The one-dimensional soft-Coulomb model of H₅²⁺

Three electrons on a continuous line repel by w(r) = 1/√(r² + 1), in atomic units. Fixed nuclei of charges 1, 1, 1, 1 and 1 at x = −6.5, −2.5, 1.5, 4.5 and 6.5 attract each with v(x) = −1/√((x + 6.5)² + 1) − 1/√((x + 2.5)² + 1) − 1/√((x − 1.5)² + 1) − 1/√((x − 4.5)² + 1) − 1/√((x − 6.5)² + 1). E is the lowest doublet, and E′ the lowest quartet. Nuclear repulsion is not included.

Bounds, including those on v and orbital energies, are rounded outwards (lower ones down, upper ones up). Gaps come from the printed numbers.

Cutting the line at ±14 with Neumann conditions can only lower E, and v ≥ −0.426 outside. With one, two or three electrons out there, their repulsion dropped and the rest bounded as below, the energy is at least −3.122 − 0.426 = −3.548, −1.777 − 2 × 0.426 = −2.629 or −3 × 0.426 = −1.278. So a lower bound for |x| < 14 holds on the whole line, up to −3.548.

At the nuclei, v(−6.5) = −1 − 1/√17 − 1/√65 − 1/√122 − 1/√170 = −1.534, v(−2.5) = −1/√17 − 1 − 1/√17 − 1/√50 − 1/√82 = −1.737, v(1.5) = −1/√65 − 1/√17 − 1 − 1/√10 − 1/√26 = −1.879, v(4.5) = −1/√122 − 1/√50 − 1/√10 − 1 − 1/√5 = −1.995 and v(6.5) = −1/√170 − 1/√82 − 1/√26 − 1/√5 − 1 = −1.830. Inside the cuts, orbitals 1 to 5 have energies of at least −1.777, −1.576, −1.441, −1.278, −1.206. Dropping w gives E ≥ −2 × 1.777 − 1.576 = −5.130.

A preliminary trial state gives E ≤ −4.2. Bazley's inequality w ≥ P[P(w + c)⁻¹P]⁻¹P − c holds for any projection P and shift c > 0. If P keeps the orbital products with energy under the cutoff −4.2 + 3c, all others stay at or above −4.2, and a finite matrix gives the bound. Projected singly, the pairs in the orbitals (1,1,2), even or odd under exchange, would trade means for harmonic means:
pair | number | ⟨w⟩ | 1/⟨1/(w + 0.05)⟩ − 0.05
(1,1) even | 1 | 0.609 | 0.501
(1,2) odd | 1.5 | 0.408 − 0.110 ≈ 0.298 | 0.257
(1,2) even | 0.5 | 0.408 + 0.110 ≈ 0.518 | 0.382
First order is about −5.130 + 0.609 + 1.5 × 0.298 + 0.5 × 0.518 ≈ −3.815. The cutoff −4.05 keeps 44 doublets and gives −4.205. The best trial state's main configurations in the first eight orbitals have these uncertified weights.
orbitals | energy | in that matrix's lowest state | in the best trial state
(1,1,3) | −2 × 1.777 − 1.441 = −4.995 | 0.5578 | 0.5366
(1,1,2) | −2 × 1.777 − 1.576 = −5.130 | 0.1096 | 0.1037
(1,1,4) | −2 × 1.777 − 1.278 = −4.832 | 0.0878 | 0.0875
(2,2,3) | −2 × 1.576 − 1.441 = −4.593 | 0.0712 | 0.0784
(1,3,4) | −1.777 − 1.441 − 1.278 = −4.496 | 0.0321 | 0.0334
(1,1,5) | −2 × 1.777 − 1.206 = −4.760 | 0.0300 | 0.0305
(1,2,4) | −1.777 − 1.576 − 1.278 = −4.631 | 0.0259 | 0.0283
all others | – | 0.0856 | 0.1016

Rayleigh–Ritz with walls at ±14 gives upper bounds, and gaps are relative to w's effect, 0.929.
c | cutoff | Neumann states | lower | upper | gap | time
0.05 | −4.05 | 44 | −4.2045 | −4.1982 | 0.68% | 50 ms
0.2 | −3.6 | 112 | −4.2027 | −4.2008 | 0.20% | 60 ms
0.5 | −2.7 | 403 | −4.20177 | −4.20125 | 0.056% | 0.13 s
1 | −1.2 | 1386 | −4.20151 | −4.20138 | 0.014% | 1.2 s
So −4.20151 ≤ E ≤ −4.20138. Removing electrons in turn (the least spin is lowest, by Lieb–Mattis) leaves H₅³⁺ in [−3.12160, −3.12159], costing 1.07978 to 1.07992, then H₅⁴⁺ in [−1.77624, −1.77623], costing 1.34535 to 1.34537.

The same method encloses the other state.
state | bound without w (inside the cuts) | main orbitals and weight | lower | upper | minus E
lowest quartet | −4.794 | (1,2,3), 71% | −4.148555 | −4.148527 | [0.052825, 0.052983]

Moving the five nuclei gives:
spacings | nuclear repulsion | that plus E | E′ − E
3, 3, 2, 1 | 2.8624 | [−2.2105, −2.2094] | [0.20618, 0.20761]
3.5, 3.5, 2.5, 1.5 | 2.3513 | [−2.23525, −2.23467] | [0.10784, 0.10859]
4, 4, 3, 2 | 1.987749 | [−2.21377, −2.21363] | [0.052825, 0.052983]
4.5, 4.5, 3.5, 2.5 | 1.7199 | [−2.17586, −2.17563] | [0.02455, 0.02491]
5.5, 5.5, 4.5, 3.5 | 1.3543 | [−2.09762, −2.09751] | [0.00492, 0.00512]
So along this path the total has a local minimum between (3, 3, 2, 1) and (4, 4, 3, 2).